Critical couplings of the tail 1/r⁵ with interior r, from Birman–Schwinger traces

In the continuum in three dimensions, H = −∇² − g v(r) (ħ = 1, mass ½), with v(r) = r for r < 1 and v(r) = 1/r⁵ beyond. Bound states with ℓ = 3 appear at couplings g₁ < g₂ < …. Bound the first two from the sums Tₙ = Σⱼ gⱼ⁻ⁿ, then repeat for ℓ = 4 and for ℓ = 5.

Bounds are rounded outwards (lower ones down, upper ones up). Percentages come from the printed numbers.

At zero energy and r < 1 the radial function is r³f, with f″ + 8f′/r = −g v f and f(0) = 1, and for r > 1 the decaying radial function is h/r⁴, with h″ − 6h′/r = −g v h and h(∞) = 1. They match when the Jost function D(g) = f h + (f′h − f h′)/7, at r = 1, vanishes. In f = Σ(−g)ⁿfₙ and h = Σ(−g)ⁿhₙ, each order multiplies by v and then turns r^p into r^(p+2)/((p + 2)(p + 9)) inside, and r^(−p) into r^(2−p)/((p − 2)(p + 5)) outside. With D = Σ(−g)ⁿdₙ:

f₁ = r³/30 and h₁ = 1/(30r³), so at r = 1, f₁ = 1/30, f₁′ = 1/10, h₁′ = −1/10
d₁ = 1/21 + 1/21 = 2/21 ≈ 0.09523810
f₂ = r⁶/2340 and h₂ = 1/(2340r⁶), so at r = 1, f₂ = 1/2340, f₂′ = 1/390, h₂′ = −1/390
d₂ = 1/1260 + 13/6300 + 1/1260 = 23/6300 ≈ 0.003650794
f₃ = r⁹/336960 and h₃ = 1/(336960r⁹), so at r = 1, f₃ = 1/336960, f₃′ = 1/37440, h₃′ = −1/37440
d₃ = 1/147420 + 2/61425 + 2/61425 + 1/147420 = 29/368550 ≈ 0.00007868675
d₄ = 29/26282880, d₅ = 41/3745310400, d₆ ≈ 8.120424×10⁻¹¹

Decimals are shown rounded, and later steps use unrounded values. D is the determinant Π(1 − g/gⱼ) of a positive kernel, so T₁ = d₁, T₂ = d₁T₁ − 2d₂, and so on by Newton's identities:

T₂ = 4/441 − 23/3150 = 13/7350 ≈ 0.001768707
T₃ = 13/77175 − 23/66150 + 29/122850 = 19/334425 ≈ 0.00005681393
T₄ = 38/7022925 − 299/46305000 + 29/3869775 − 29/6570720 = 49523/24346140000 ≈ 2.034121×10⁻⁶
T₅ ≈ 7.513504×10⁻⁸, T₆ ≈ 2.803857×10⁻⁹

Positivity means Tₙ^(−1/n) < g₁ < Tₙ₋₁/Tₙ. By Bonferroni's inequalities, the first zero of D cut off at order n is a lower bound for odd n and an upper one for even n. A validated node count gives 26.6450 < g₁ < 26.6451, and brackets give each printed bound's relative error, from the middle of that interval.

n | Tₙ^(−1/n) | Tₙ₋₁/Tₙ | zero at order n
1 | 10.5 (61%) | none | 10.5 (61%)
2 | 23.7 (11%) | 53.9 (102%) | none
3 | 26.01 (2.4%) | 31.2 (17%) | 18.2 (32%)
4 | 26.47 (0.66%) | 28.0 (5.1%) | none
5 | 26.596 (0.18%) | 27.08 (1.6%) | 24.6 (7.7%)
6 | 26.630 (0.056%) | 26.80 (0.58%) | 27.39 (2.8%)

Four traces also define a 2×2 Ritz problem, (T₁ − gT₂)(T₃ − gT₄) = (T₂ − gT₃)², or g² − (340500/1351)g + 1190800/193 = 0. Its roots G₁ ≈ 27.4757 and G₂ ≈ 224.56 give g₁ ≤ 27.48, 1.6 times closer than T₃/T₄, and g₂ ≤ 225. Taking G₂⁻⁴ ≈ 3.93×10⁻¹⁰ out of T₄ raises that trace's bound from 26.4792 to g₁ ≥ 26.4805, which removes 0.78% of its error. Taking G₁⁻³ ≈ 0.000048212 out of T₃ gives g₂ ≥ 48.8, which is 30% below the node count's g₂ ≈ 69.444.

For ℓ = 4, the divisors are (p + 2)(p + 11) and (p − 2)(p + 7), and D = f h + (f′h − f h′)/9:
f₁ = r³/36 and h₁ = 1/(36r³), so at r = 1, f₁ = 1/36, f₁′ = 1/12, h₁′ = −1/12
d₁ = 1/27 + 1/27 = 2/27 ≈ 0.07407407
f₂ = r⁶/3240 and h₂ = 1/(3240r⁶), so at r = 1, f₂ = 1/3240, f₂′ = 1/540, h₂′ = −1/540
d₂ = 1/1944 + 5/3888 + 1/1944 = 1/432 ≈ 0.002314815
f₃ = r⁹/524880 and h₃ = 1/(524880r⁹), so at r = 1, f₃ = 1/524880, f₃′ = 1/58320, h₃′ = −1/58320
d₃ = 1/262440 + 1/58320 + 1/58320 + 1/262440 = 11/262440 ≈ 0.00004191434
d₄ = 143/283435200
T₂ = 4/729 − 1/216 = 5/5832 ≈ 0.0008573388
T₃ = 5/78732 − 1/5832 + 11/87480 = 7/393660 ≈ 0.00001778184
T₄ = 7/5314410 − 5/2519424 + 11/3542940 − 143/70858800 = 713/1700611200 ≈ 4.192610×10⁻⁷
Then g² − (4752/13)g + 174960/13 = 0, so 39.30 ≤ g₁ ≤ 41.6 and, from T₃, 63.9 ≤ g₂ ≤ 325.

For ℓ = 5, the divisors are (p + 2)(p + 13) and (p − 2)(p + 9), and D = f h + (f′h − f h′)/11:
f₁ = r³/42 and h₁ = 1/(42r³), so at r = 1, f₁ = 1/42, f₁′ = 1/14, h₁′ = −1/14
d₁ = 1/33 + 1/33 = 2/33 ≈ 0.06060606
f₂ = r⁶/4284 and h₂ = 1/(4284r⁶), so at r = 1, f₂ = 1/4284, f₂′ = 1/714, h₂′ = −1/714
d₂ = 1/2772 + 17/19404 + 1/2772 = 31/19404 ≈ 0.001597609
f₃ = r⁹/771120 and h₃ = 1/(771120r⁹), so at r = 1, f₃ = 1/771120, f₃′ = 1/85680, h₃′ = −1/85680
d₃ = 1/424116 + 5/494802 + 5/494802 + 1/424116 = 37/1484406 ≈ 0.00002492580
d₄ = 1591/6056376480
T₂ = 4/1089 − 31/9702 = 17/35574 ≈ 0.0004778771
T₃ = 17/586971 − 31/320166 + 37/494802 = 23/3326169 ≈ 6.914862×10⁻⁶
T₄ = 46/109763577 − 527/690277896 + 37/24492699 − 1591/1514094120 ≈ 1.154828×10⁻⁷
Then g² − (662088/1321)g + 34177990/1321 = 0, so 54.24 ≤ g₁ ≤ 58.5 and, from T₃, 80 ≤ g₂ ≤ 443.

In these two cases node counts give g₁ ≈ 39.712 and 55.083, and g₂ ≈ 91.590 and 116.28, so g₂/g₁ goes from 2.61 to 2.31 and 2.11. Bargmann's 1/T₁ now falls short of g₁ by 66% and 70%, and T₂^(−1/2) by 14% and 17%. These intervals don't order the second ℓ = 3 level and the first ℓ = 5 level, which the node count puts at g ≈ 69.444 and 55.083.